Rydberg blockade on a king's graph with vacancies (14 atoms), at detuning Δ = 4

14 atoms sit on a square grid of spacing 1 (dots are empty):
  1  .  2  .  3
  4  .  5  .  6
  7  8  9 10 11
  . 12 13  . 14
A radius of 1.6 blockades 23 pairs: 1–4, 2–5, 3–6, 4–7, 4–8, 5–8, 5–9, 5–10, 6–10, 6–11, 7–8, 7–12, 8–9, 8–12, 8–13, 9–10, 9–12, 9–13, 10–11, 10–13, 10–14, 11–14, 12–13. No such pair may be doubly excited. In units of half the Rabi frequency, H = −Σ σˣᵢ − Δk on the allowed configurations, where k counts excited atoms and Δ = 4. Bound the lowest energy E₀.

Bounds, including those on Hψ/ψ, ⟨k⟩ and the cliques' levels, are rounded outwards (lower ones down, upper ones up). Widths come from the printed bounds.

Keeping the blockade only inside the cliques {1,4}, {2,5}, {3,6}, {7}, {8,9,12,13}, {10,11,14} enlarges the space, which can only lower the energy. Each clique is then a superatom whose drive grows as √size, with lowest level −(4 + √(16 + 4×4))/2 > −4.829, −(4 + √(16 + 4×3))/2 > −4.646, −(4 + √(16 + 4×2))/2 > −4.45 and −(4 + √(16 + 4×1))/2 > −4.237, so E₀ ≥ −4.829 − 4.646 − 3×4.45 − 4.237 = −27.062.

Off-diagonal elements are ≤ 0, so E₀ ≥ min Hψ/ψ for any ψ > 0 (Barta). The N(k) configurations with k excitations leave at most F(k) atoms free to be excited. Take ψ = 1.7ᵏ. Then Hψ/ψ (last column) is lowest for an excited set that leaves the most free:
k | N | such a set | its free atoms | F | −k/1.7 − 4k − 1.7F ≥
0 | 1 | {} | {1…14} | 14 | −23.8
1 | 14 | {1} | {2,3,5…14} | 12 | −24.99
2 | 68 | {1,2} | {3,6…14} | 10 | −26.18
3 | 148 | {1,2,3} | {7…14} | 8 | −27.37
4 | 154 | {1,2,3,7} | {9,10,11,13,14} | 5 | −26.86
5 | 70 | {1,2,3,7,9} | {11,14} | 2 | −26.35
6 | 9 | {1,2,3,7,9,11} | {} | 0 | −27.53
So this ψ gives E₀ ≥ −27.53. From above, ψ = 4.6ᵏ weights the rows by N×21.16ᵏ, mostly k = 4 (2.7%), k = 5 (26.1%) and k = 6 (71.0%). The unrounded weights give ⟨k⟩ ≥ 5.6807, so E₀ ≤ −(4 + 2/4.6)⟨k⟩ ≤ −25.19.

Now let ψ be any function of k. Barta gives E₀ ≥ −26.97 if every ratio r(k) = ψ(k+1)/ψ(k) has F(k)r(k) ≤ 26.97 − 4k − k/r(k−1). Rounding each down:
  r(0) = 26.97/14 → 1.926
  r(1) = (26.97 − 4 − 1/1.926)/12 → 1.87
  r(2) = (26.97 − 8 − 2/1.87)/10 → 1.79
  r(3) = (26.97 − 12 − 3/1.79)/8 → 1.661
  r(4) = (26.97 − 16 − 4/1.661)/5 → 1.712
  r(5) = (26.97 − 20 − 5/1.712)/2 → 2.024
and finally 26.97 − 24 − 6/2.024 ≈ 0.0056 ≥ 0. This is a tridiagonal eigenproblem with squared off-diagonals (k+1)F(k) = 14, 24, 30, 32, 25, 12. Rayleigh's upper bound replaces F(k) by its mean (k+1)N(k+1)/N(k), giving 14, 2²×68/14 ≈ 19.4, 3²×148/68 ≈ 19.6, 4²×154/148 ≈ 16.6, 5²×70/154 ≈ 11.4, 6²×9/70 ≈ 4.63.

Or each excited atom brings its own factor:
atoms | neighbours | factor | true occupation ≈
1 | 1: {4} | 3.7 | 0.95
2 | 2: {5} | 2.24 | 0.69
3 | 3: {6} | 2.24 | 0.69
14 | 14: {10,11} | 2.13 | 0.69
4 | 4: {1,7,8} | 0.57 | 0.0002
6 | 6: {3,10,11} | 2.2 | 0.23
7 | 7: {4,8,12} | 3.46 | 0.95
11 | 11: {6,10,14} | 2.09 | 0.23
5 | 5: {2,8,9,10} | 2.2 | 0.23
12 | 12: {7,8,9,13} | 0.53 | 0.0002
13 | 13: {8,9,10,12} | 2.13 | 0.68
9 | 9: {5,8,10,12,13} | 2.09 | 0.23
8 | 8: {4,5,7,9,12,13} | 0.3 | 0.0002
10 | 10: {5,6,9,11,13,14} | 0.53 | 0.0002
Of the 464 configurations, none is worse than the first of these three:
  {1,2,3} excited, {7…14} free: −12 − 1/3.7 − 2/2.24 − 3.46 − 0.3 − 2×2.09 − 2×0.53 − 2×2.13 ≥ −26.424
  {2,3} excited, {1,4,7…14} free: −8 − 2/2.24 − 3.7 − 0.57 − 3.46 − 0.3 − 2×2.09 − 2×0.53 − 2×2.13 ≥ −26.423
  {1,2,3,7} excited, {9,10,11,13,14} free: −16 − 1/3.7 − 2/2.24 − 1/3.46 − 2×2.09 − 0.53 − 2×2.13 ≥ −26.423
So E₀ ≥ −26.424, against −27.53 with one factor.

Barta's and Rayleigh's bounds, each optimized separately, with parameters counted after symmetry and widths relative to the 2.0333 that driving provably gains below −24:
  ψ(k), from the two tridiagonal eigenvalues (6 parameters): [−26.9664, −25.2256], 86%
  a factor per excited atom (14 parameters, 0.1 s): [−26.4086, −25.9917], 21%
  × a function of k (19 parameters): [−26.3290, −25.9919], 17%
  × a factor per free atom (29 parameters, 0.3 s): [−26.0608, −26.0312], 1.5%
  × pair factors at distance 2 in the blockade graph (50 parameters, 0.9 s): [−26.0566, −26.0313], 1.2%
  eigenvector (all 464 configurations): [−26.0334, −26.0333]

Eigenvectors also give E₀ ≥ −24.6483 at Δ = 3.75 and −27.4295 at 4.25. By concavity in Δ, the ground state's ⟨k⟩ lies between 4(26.0333 − 24.6483) = 5.54 and 4(27.4295 − 26.0333) = 5.5848. So a measurement finds one of the 9 maximum independent sets with probability ≥ ⟨k⟩ − 5 ≥ 0.54 (numerically 0.64).